Band gap of a local-pseudopotential model of the AlSb/GaSb (001) monolayer superlattice

The lattice is tetragonal (P4̄m2), with a = 4.35 Å and c/a = 1.4. In conventional axes, a primitive cell has Al at (0, 0, 0), and Ga at (1/2, 1/2, 1/2), and Sb at (0, 1/2, 1/4) and (1/2, 0, 3/4). Reciprocal vectors G = (h, j, l) have integer entries, and a position τ has phase G·τ = 2π(hτ₁ + jτ₂ + lτ₃).

In eV, an electron has H = 7.95 |k + G|² + V, where |G|² = h² + j² + (la/c)², with no spin–orbit coupling and no cutoff on G. V(G) is the mean of w exp(−iG·τ) over the four atoms' positions τ. The model's form factors w vanish except at these G and their images under symmetry:

G | G² | w of Al | w of Ga | w of Sb
(0, 0, 1) | 0.510 | −3.96 | −4.08 | −6.25
(1, 0, 0) | 1 | −2.88 | −3.03 | −4.91
(1, 0, 1) | 1.510 | −2.04 | −2.18 | −3.75
(1, 1, 0) | 2 | −1.51 | −1.55 | −2.76
(0, 0, 2) | 2.041 | −1.45 | −1.5 | −2.69
(1, 1, 1) | 2.510 | −0.81 | −0.94 | −1.93
(1, 0, 2) | 3.041 | −0.18 | −0.4 | −1.19
(2, 0, 0) | 4 | 0.62 | 0.29 | −0.22
(1, 1, 2) | 4.041 | 0.64 | 0.31 | −0.2
(2, 0, 1) | 4.510 | 0.86 | 0.54 | 0.12
(0, 0, 3) | 4.592 | 0.89 | 0.58 | 0.17
(2, 1, 0) | 5 | 1.03 | 0.74 | 0.39
(2, 1, 1) | 5.510 | 1.09 | 0.82 | 0.54
(1, 0, 3) | 5.592 | 1.08 | 0.81 | 0.55
(2, 0, 2) | 6.041 | 1.02 | 0.77 | 0.57
(1, 1, 3) | 6.592 | 0.87 | 0.67 | 0.54

The lowest eight bands Eₙ(k) are filled. Bound the gap Δ = min E₉(k) − max E₈(k) over the whole zone.

Bounds on V, |k| and the bands are rounded outwards (lower ones down, upper ones up), and scaled squared distances up. Unless stated otherwise, percentages and bounds on Δ come from the printed numbers.

Each species' structure factor gives the Fourier coefficients:

G | count | Σ exp(−iG·τ), Al | Σ exp(−iG·τ), Ga | Σ exp(−iG·τ), Sb | V(G)
(0, 0, 1) | 2 | 1 | −1 | 0 | 0.03
(1, 0, 0) | 4 | 1 | −1 | 0 | 0.038
(1, 0, 1) | 8 | 1 | 1 | −2i | −1.055 + 1.875i
(1, 1, 0) | 4 | 1 | 1 | −2 | 0.615
(0, 0, 2) | 2 | 1 | 1 | −2 | 0.608
(1, 1, 1) | 8 | 1 | −1 | 0 | 0.033
(1, 0, 2) | 8 | 1 | −1 | 0 | 0.055
(2, 0, 0) | 4 | 1 | 1 | 2 | 0.118
(1, 1, 2) | 8 | 1 | 1 | 2 | 0.138
(2, 0, 1) | 8 | 1 | −1 | 0 | 0.08
(0, 0, 3) | 2 | 1 | −1 | 0 | 0.078
(2, 1, 0) | 8 | 1 | −1 | 0 | 0.073
(2, 1, 1) | 16 | 1 | 1 | 2i | 0.478 + 0.27i
(1, 0, 3) | 8 | 1 | 1 | 2i | 0.473 + 0.275i
(2, 0, 2) | 8 | 1 | 1 | −2 | 0.163
(1, 1, 3) | 8 | 1 | −1 | 0 | 0.05

With their counts, the sizes add up to about 39.6, and subdividing the cell proves V ≥ −16.1. Symmetry and time reversal leave 1/16 of the zone, a polyhedron with corners Γ = (0, 0, 0), Z = (0, 0, 1/2), X = (1/2, 0, 0), R = (1/2, 0, 1/2), M = (1/2, 1/2, 0) and A = (1/2, 1/2, 1/2). There |k| ≤ 0.793, so beyond a cutoff H ≥ d(G) = 7.95(|G| − 0.793)² − 16.1. Once every d exceeds 13, the Ritz matrix minus Σ V|G⟩⟨G|V/(d − 13) over omitted waves (Schur) is a lower matrix, whose levels below 13 eV are lower bounds. Where a coarse search puts the edges, the two matrices give:

waves | next G² | least d | E₈ at Γ | E₉ at Γ
59 | 5 | 0.5 | ≤ 7.41, no lower bound | ≤ 8.39, no lower bound
123 | 8 | 17 | [6.73, 7.05] | [7.74, 8.05]
253 | 12.59 | 44 | [6.979, 6.994] | [7.9942, 8.0042]
479 | 18.37 | 81 | [6.98782, 6.98808] | [8.00006, 8.00034]

With 479 waves, the main points of the zone have these levels.

k | levels for V = 0 | lower bands, roughly | E₈ | E₉
Γ | 0, 4.06 (×2), 7.95 (×4), 12.01 (×8) | −3.5, −1.9, 1.9, 5.1, 5.1, 6.9, 6.9 | [6.98, 6.99] | [8.00, 8.01]
Z | 1.01 (×2), 8.96 (×8) | −2.8, −2.8, 3.8, 3.9, 5.7, 5.7, 5.9 | [5.91, 5.92] | [9.45, 9.46]
X | 1.99 (×2), 6.04 (×4), 9.94 (×4) | −2.4, −2.4, 2.7, 2.8, 4.7, 4.7, 6.0 | [6.23, 6.24] | [9.99, 10.00]
R | 3.00 (×4), 10.95 (×8) | −2.3, −2.3, 2.0, 2.1, 6.1, 6.2, 6.3 | [6.29, 6.30] | [8.44, 8.45]
M | 3.98 (×4), 8.03 (×8) | −1.9, −1.9, 1.8, 1.9, 5.1, 5.2, 5.2 | [5.27, 5.28] | [8.95, 8.96]
A | 4.99 (×8), 13.10 (×8) | −1.9, −1.9, 2.0, 2.1, 4.4, 4.6, 4.7 | [4.72, 4.73] | [11.64, 11.65]

In between, H(k) − 7.95|k|² is affine in k. So on a tetrahedron, the top Ritz value in the centre's eight valence states is convex, and its corner values bound E₈ from above. For E₉, add to the lower matrix a large multiple of the projector on the centre's eight lowest states. That has rank eight, so the least eigenvalue μ is still at most E₉. For any point c, μ − 7.95|k − c|² is concave in k, so its least value at the corners bounds the whole cell. With rounded entries, twelve tetrahedra give E₉ ≥ 7.60:

corners (worst 6 cells) | μ there | c | 7.95 × squared distance to c | least difference
(1/4, 1/4, 1/4), Z, R, (1/4, 1/4, 1/2) | 9.61, 8.49, 7.83, 9.73 | (0.33, 0, 0.5) | 0.81, 0.87, 0.23, 0.55 | 7.60
Γ, (1/4, 0, 0), (1/4, 1/4, 0), (1/4, 1/4, 1/4) | 7.60, 8.82, 9.39, 9.82 | Γ | 0, 0.50, 1.00, 1.25 | 7.60
(1/4, 0, 1/4), Z, R, (1/4, 1/4, 1/4) | 8.68, 8.48, 7.85, 9.49 | (0.33, 0, 0.5) | 0.31, 0.87, 0.23, 0.81 | 7.61
Γ, (1/4, 0, 0), (1/4, 0, 1/4), (1/4, 1/4, 1/4) | 7.63, 9.12, 8.75, 9.83 | Γ | 0, 0.50, 0.76, 1.25 | 7.63
Γ, Z, (1/4, 0, 1/4), (1/4, 1/4, 1/4) | 7.63, 9.00, 8.69, 9.58 | Γ | 0, 1.02, 0.76, 1.25 | 7.63
(1/4, 1/4, 1/4), X, M, A | 10.05, 8.28, 8.08, 9.14 | (0.5, 0.28, 0) | 0.76, 0.63, 0.39, 1.40 | 7.65

Conversely, E₈ ≥ 6.98782 at Γ and E₉ ≤ 8.00034 there too, so Δ ≤ 1.01252. The slack is the distance to that, as a share of its size. Now bisect the worst cell repeatedly, each half keeping its parent's bound if that is better. Here the corner values and distances aren't rounded.

tetrahedra | max E₈ ≤ | min E₉ ≥ | Δ ≥ | slack | time
3 + 3 | 9.91 | 5.97 | −3.94 | 489% | 1.7 s
12 + 12 | 8.17 | 7.60 | −0.57 | 156% | 8.7 s
50 + 50 | 7.36 | 7.87 | 0.51 | 50% | 34 s
200 + 200 | 7.037 | 8.000 | 0.963 | 4.9% | 150 s

So 0.963 ≤ Δ ≤ 1.01252 eV in this model. Before rounding, the cutoff's uncertainty in the two levels behind the upper bound makes up 1.1% of this interval. Discarding the cells whose bounds rule them out puts the minimum within 0.0031 of Γ, up to symmetry. The direct gap at Γ is at most 8.00034 − 6.98782 = 1.01252, and so within 0.04952 of Δ.

Measured from E₈ at Γ, band 9 at three of these points depends on the six shells with the largest sums of |V(G)|² as follows.

w set to 0 at | Γ | R | M
no shell | [1.01, 1.03] | [1.45, 1.47] | [1.96, 1.98]
G² = 1.510 | [1.16, 1.17] | [0.31, 0.32] | [−2.33, −2.32]
G² = 2 | [0.77, 0.78] | [0.93, 0.94] | [1.41, 1.42]
G² = 2.041 | [0.90, 0.91] | [1.19, 1.20] | [1.57, 1.59]
G² = 5.510 | [0.00, 0.01] | [−0.01, 0.00] | [1.09, 1.10]
G² = 5.592 | [0.27, 0.28] | [0.64, 0.65] | [1.24, 1.25]
G² = 6.041 | [1.22, 1.23] | [1.57, 1.58] | [2.01, 2.02]